⁴⁶Ti in the f7/2–p3/2 shell model with a surface delta force

⁴⁶Ti is modelled as two protons and four neutrons outside an inert ⁴⁰Ca core, in the finite basis of the orbits 0f7/2 and 1p3/2 at ε = 0 and 2.1 MeV. They interact only through the surface delta force −4πA δ(Ω₁₂), with all radial integrals set to 1 and A = 0.4 MeV. Bound the ground-state energy E, the lowest of 2,944 levels.

After allowing for any numerical error, bounds are rounded outwards (lower ones down, upper ones up). Gaps come from the printed numbers, and each set of other percentages is rounded to sum to 100%, counting any unlisted rest.

Diagonal elements of the interaction V, in MeV:
f7/2–f7/2, J = 0…7: −1.60, −0.84, −0.38, −0.39, −0.19, −0.38, −0.09, −0.65
f7/2–p3/2, J = 2…5: −0.55, −0.61, −0.05, −1.07 (T = 0) and −0.82, 0, −0.25, 0 (T = 1)
p3/2–p3/2, J = 0…3: −0.80, −0.48, −0.16, −0.48
Between J = 0 pairs in f7/2, p3/2, V ≈ [−1.60, −1.13; −1.13, −0.80].

Average over all determinants of protons (f7/2)², neutrons (f7/2)⁴. Pair counts times means of the unrounded V, isospin 0 then 1, are 4.5·(−0.53333) + 10.5·(−0.22857) for f7/2–f7/2. With Σε = 0, this centroid gives E ≤ −4.79.

H is the sum over 15 pairs of V + (ε₁ + ε₂)/5, whose lowest eigenvalues, with their (J, T), are at least −2.178 (0, 1), −1.153 (5, 0), −1.106 (1, 0) and −1.092 (3, 0). So E ≥ 15·(−2.178) ≥ −32.67. By Yang's bound one pair state holds at most 6·20/(2·24) = 5/2 pairs, so filling the multiplets gives E ≥ (15/2)·(−2.178) + (15/2)·(−1.153) ≥ −24.99.

Minimizing ⟨H⟩ over two-body density matrices that obey necessary conditions gives a lower bound. Coupled to good angular momentum, the matrix has 30 entries, with ⟨T²⟩ ≥ 2. D, Q and G require ⟨O†O⟩ ≥ 0 for O = aa, a†a† and a†a, and T1 and T2 require ⟨O†O + OO†⟩ ≥ 0 for a†a†a† and a†a†a, in blocks labelled by the rank and isospin of O. Where a row's optimum clearly violates a block not yet imposed, one is named. The last row gives up isospin averaging, to fix exactly Z = 2 valence protons.
conditions | blocks, largest size | E ≥ | gap | violated eigenvalue | time
D | 12, 3 | −32.66 | 399% | G(1, 0): −1.2 | 20 ms
DQ | 24, 3 | −32.66 | 399% | G(1, 0): −1.2 | 30 ms
DG | 28, 4 | −12.94 | 46% | T2(5/2, 1/2): −0.099 | 40 ms
DQG | 40, 4 | −12.94 | 46% | T2(5/2, 1/2): −0.099 | 50 ms
+T1 | 58, 12 | −12.94 | 46% | T2(5/2, 1/2): −0.099 | 90 ms
+T2 | 79, 34 | −11.33 | 17% | – | 0.3 s
+sharp Z | 86, 68 | −10.81 | 7.7% | – | 2 s
From above, Hartree–Fock (0.1 s) gives −8.55 and diagonalization (2,944 states, 80 ms) gives −10.38. So −10.81 ≤ E ≤ −10.38 MeV, with the lower bound from the +sharp Z row, whose own certificate isn't printed. Gaps to that upper bound are shares of 5.59 MeV, the trial state's gain below the centroid.

In the trial state, the DQG certificate's squares make up its gap of 2.56 MeV (G 52%, D 48%). Of its 16 G blocks, these matter most. Listed, from unrounded values, are the lowest eigenvalue at the DQ optimum, the MeV lost if the block is dropped, its squares' value in the trial state, and the main transitions in its leading square.
block | eigenvalue | loss | value | transitions
(1, 0) | −1.19 | 1.8 | 0.01 | 98% f7/2→f7/2
(3, 0) | −1.19 | 1.1 | 0.30 | 70% f7/2→f7/2, 24% p3/2→p3/2, 5% p3/2→f7/2
(5, 0) | −1.19 | 1.1 | 0.36 | 60% p3/2→f7/2, 21% f7/2→p3/2, 19% f7/2→f7/2
(3, 1) | −0.20 | 0.070 | 0.62 | 45% p3/2→p3/2, 27% p3/2→f7/2, 21% f7/2→f7/2
(7, 0) | −1.19 | 0.012 | 0.03 | 100% f7/2→f7/2

The orbits' occupations (uncertified), and the number of pairs in the fullest J = 0 isotriplet, with I the total spin:
optimum | f7/2 | p3/2 | pairs | ⟨I²⟩
DQ | 4.76 | 1.24 | 15.00 | −318.5
DQG | 5.00 | 1.00 | 2.41 | 0.5
+T1 | 5.00 | 1.00 | 2.41 | 0.5
+T2 | 5.15 | 0.85 | 1.90 | 0.8
Hartree–Fock | 5.14 | 0.86 | 0.76 | 27.0
diagonalization | 5.28 | 0.72 | 2.09 | 0.0

The lowest level of each of these spins, with the same H, has these two lower bounds and upper bound:
I | DQG | +T2, proton number fixed exactly | E ≤
0 | −12.93 | −10.81 | −10.38
2 | −12.86 | −10.68 | −9.68
4 | −12.59 | −10.33 | −9.04
6 | −12.13 | −9.74 | −8.46
8 | −11.42 | −8.91 | −7.36
10 | −10.48 | −7.81 | −6.43
These figures can't order I = 2 against I = 0. Above the I = 0 level, I = 4 lies at 0.05 to 1.77, I = 6 lies at 0.64 to 2.35 and I = 8 lies at 1.47 to 3.45 MeV, and I = 10 lies above it too.